Six spin-polarized electrons on Haldane's sphere at 2l = 10 with V₃ repulsion

N = 6 spin-polarized electrons share the 11 orbitals of one Landau level on a sphere, a finite shell with l = 5. That is one flux quantum above the value 2l = (3/2) N of the conjugate Laughlin ν = 2/3 state. With n_m the number of pairs of angular momentum 2l − m (m odd), and Haldane's pseudopotentials V_m as coefficients,
H = n₃.
Bound the ground-state energy E.

After allowing for any numerical error, bounds are rounded outwards (lower ones down, upper ones up), and the certificate's constant down. Gaps come from the printed numbers.

The 5 numbers n_m ≥ 0 sum to 15. Spread evenly over the pair states they give 4.091, the mean energy of all 462 states. The occupations 00111111000 of the L_z orbitals give E ≤ 3.000. An unrestricted determinant (80 ms) gives E ≤ 2.888. The best vector in 32 occupation states (10 ms) gives E ≤ 2.468. Gaps to the best upper bound are given as shares of the 1.623 gained below that mean.

Minimizing ⟨H⟩ over mean n_m, under conditions that every state obeys, bounds E from below. The rank-k density multipole has the square G_k = 6 + 2 Σ R_k(m) n_m ≥ 0, where the 6j symbol in R_k(m) = 11(−1)^m{5 5 10−m; 5 5 k} makes it a polynomial in x = (10 − m)(11 − m)/60 − 1: R₁ = x, R₂ = (60 x² + x − 20)/39. The five holes form h_m = n_m − (1/11) w_m ≥ 0 pairs in a channel of w_m states, so n₁ ≥ 19/11, n₃ ≥ 15/11, n₅ ≥ 1 and so on.
The G_k with k ≤ 5 leave the bound at the trivial 0.
Each row gives the bound, and the multipole that its minimum violates most, both from unrounded n_m.
conditions | E ≥ | gap | worst multipole | time
G_k, k ≤ 5 | 0.000 | 152% | all ≥ 0 | <1 ms
all G_k, holes | 1.363 | 68% | all ≥ 0 | 1 ms

A rounded certificate for the full linear program subtracts
h₃
from H, leaving the constant 1.36363 and pair energies ≥ 0.00000. So E ≥ 0 + 1.36363 ≥ 1.363. The best trial state's excess of 1.105 over that sits, by unrounded values, in h₃ (100%).

For cubic O, O†O + OO† has no three-body part, so it constrains the n_m too. Its positivity for O = a†a†a† (T1: 11 blocks up to 2×2, 30 ms) gives 2.102 (gap 23%). Adding O = a†a†a (T2: 15 blocks up to 5×5, 50 ms) gives 2.175 (gap 18%). In all, 2.175 ≤ E ≤ 2.468, with the lower bound from the run with T2, whose own certificate isn't printed.

The mean n_m at each optimum, and the structure factor from all the unrounded n_m (uncertified):
m | x | spread evenly | linear program | + T1, T2 | best trial
1 | 0.50 | 5.18 | 5.13 | 4.80 | 4.93
3 | −0.07 | 4.09 | 1.36 | 2.18 | 2.47
5 | −0.50 | 3.00 | 6.59 | 4.94 | 4.16
7 | −0.80 | 1.91 | 0.81 | 1.68 | 1.86
9 | −0.97 | 0.82 | 1.11 | 1.41 | 1.58
G_k/6 for k = 1, …, 10, linear program: 0.15, 0.72, 0.95, 0, 0, 1.46, 0.85, 0, 0.41, 0.48.
+ T1, T2: 0.03, 0.89, 0.66, 0.29, 0.24, 1.08, 0.74, 0.27, 0.47, 0.33.
Best trial: 0.07, 0.95, 0.48, 0.39, 0.29, 0.94, 0.70, 0.37, 0.54, 0.27.

With the same H and other fluxes:
2l | E ≥ | E ≤
8 | 3.666 | 3.667
9 | 2.599 | 2.601
10 | 2.175 | 2.468
11 | 1.632 | 1.677
The cusp E(9) + E(11) − 2E(10) lies between −0.705 and −0.072, so it is negative.